Entropy of a three-state model with exclusions up to second neighbours on the square lattice

Each site of the infinite square lattice is in one of the states a, b, c. Nearest neighbours may not form the pairs bb or cc, and diagonal neighbours may not form the pairs aa, bb or bc, in either order. All allowed configurations have weight 1. Bound κ = lim Z^(1/N), where Z sums these weights on a rectangle of N sites with free boundaries. The entropy per site is ln κ.

Bounds are rounded outwards (lower ones down, upper ones up), and the gaps between them come from the printed numbers.

Let λₙ and μₙ be the growth factors of Z per row on an open strip and on a cylinder, with rows of n sites. Building Z column by column instead uses a matrix S that is symmetric, because the weights are mirror symmetric. Rayleigh's principle for S, with half of a strip as trial vector, gives κ^(n−m) ≥ λₙ/λₘ for odd m < n, and tr Sⁿ gives κⁿ ≤ μₙ for even n (Calkin–Wilf).

Each growth factor is the top eigenvalue of a transfer matrix T. Rows equivalent under spatial symmetry form one class, as do those joined by a slash, which continue alike. Entry (i, j) sums the weights of all rows of class j that can follow one of class i. Rows that are forbidden, or that nothing can follow, are left out.

Strip of 1, on a, b, c: T = [1 1 1; 1 0 1; 1 1 0] has the characteristic factor x² − 2x − 1, so λ₁ = 1 + √2 ≈ 2.4142.
Strip of 2, on aa, ab, ac, bc: T = [0 0 0 2; 0 0 1 0; 0 1 0 1; 1 0 1 0] has the characteristic factor x⁴ − 4x² + 2, so λ₂ ≈ 1.8478. Closing it changes nothing, so μ₂ = λ₂.
Strip of 3, on aaa, aac, aba/abc, aca, bab, bac, bcb, cac, cbc: T = [0 0 0 0 0 0 1 0 1; 0 0 0 0 0 0 1 0 0; 0 0 0 1 0 0 0 0 0; 0 0 3 0 0 0 0 0 1; 0 0 0 0 0 0 0 1 0; 0 0 0 0 0 1 0 0 0; 1 2 0 0 0 0 0 1 0; 0 0 0 0 1 0 1 0 0; 1 0 0 1 0 0 0 0 0] has the characteristic factor x⁸ − 10x⁶ + 30x⁴ − 26x² + 6, so λ₃ ≈ 2.2262.
Strip of 4, on aaaa, aaac, aaca, abab/babc, abac/cabc, abcb, acab, acac, bcbc: T = [0 0 0 0 0 0 0 0 2; 0 0 0 0 0 0 0 0 1; 0 0 0 0 0 1 0 0 1; 0 0 0 0 0 0 0 1 0; 0 0 0 0 0 0 1 0 0; 0 0 1 0 0 0 0 1 0; 0 0 0 0 2 0 0 0 0; 0 0 0 2 0 1 0 0 1; 1 1 1 0 0 0 0 1 0] has the characteristic factor x⁶ − 9x⁴ + 16x² − 6, so λ₄ ≈ 2.6012.
Cylinder of 4, on aaaa, aaac, abab/abcb, abac, acac, bcbc: T = [0 0 0 0 0 2; 0 0 0 0 0 1; 0 0 0 0 1 0; 0 0 0 1 0 0; 0 0 3 0 0 1; 1 2 0 0 1 0] has the characteristic factor x² − 6, so μ₄ = √6 ≈ 2.4495.
Cylinder of 6, on aaaaaa, aaaaac, aaacac, ababab/ababcb, ababac/abcbac, abacac, abcbcb, acacac, bcbcbc: T = [0 0 0 0 0 0 0 0 2; 0 0 0 0 0 0 0 0 1; 0 0 0 0 0 0 1 0 1; 0 0 0 0 0 0 0 1 0; 0 0 0 0 0 1 0 0 0; 0 0 0 0 2 0 0 0 0; 0 0 1 0 0 0 0 1 0; 0 0 0 4 0 0 3 0 1; 1 3 3 0 0 0 0 1 0] has the characteristic factor x⁶ − 17x⁴ + 60x² − 20, so μ₆ ≈ 3.4966.

Each eigenvalue lies between a Rayleigh quotient and the largest ratio (Tv)ᵢ/vᵢ of a positive vector (Collatz–Wielandt), and what follows uses those enclosures unrounded, or the exact values. The table takes the best m, and gives the least gap so far in ln κ over the entropy, Δ ≈ 0.204 per site.
n | m | κ ≥ | κ ≤ | gap/Δ | time
2 | 1 | 0.7653 | 1.3594 | 282% | <0.01 s
3 | 1 | 0.9602 | – | 170% | <0.01 s
4 | 3 | 1.1684 | 1.2511 | 34% | <0.01 s
5 | 3 | 1.1935 | – | 23% | <0.01 s
6 | 5 | 1.2031 | 1.2320 | 12% | <0.01 s
7 | 5 | 1.2135 | – | 7.4% | <0.01 s
8 | 7 | 1.2176 | 1.2276 | 4.0% | 0.04 s
9 | 7 | 1.2214 | – | 2.5% | 0.05 s
10 | 9 | 1.2229 | 1.2265 | 1.4% | 1 s
11 | 9 | 1.2243 | – | 0.88% | 1 s
12 | 11 | 1.22491 | 1.22613 | 0.49% | 11 s

Parity matters here: μ₃ = 0. The trial vector may also weight the states a, b, c along each side of the strip: (1, 50, 2) lifts √(λ₃/λ₁) from 0.9602 to 1.2188, and (1, 50, 2) lifts √(λ₅/λ₃) from 1.19354 to 1.22592.

Altogether 1.22592 ≤ κ ≤ 1.22613, so 0.20369 ≤ ln κ ≤ 0.20387. With activities exp(∓0.1) for state a, μ₁₂ gives κ ≤ 1.18259 and κ ≤ 1.27181. By convexity, with κ ≥ 1.22592, its share ρ of the sites obeys 0.3598 ≤ ρ ≤ 0.3675.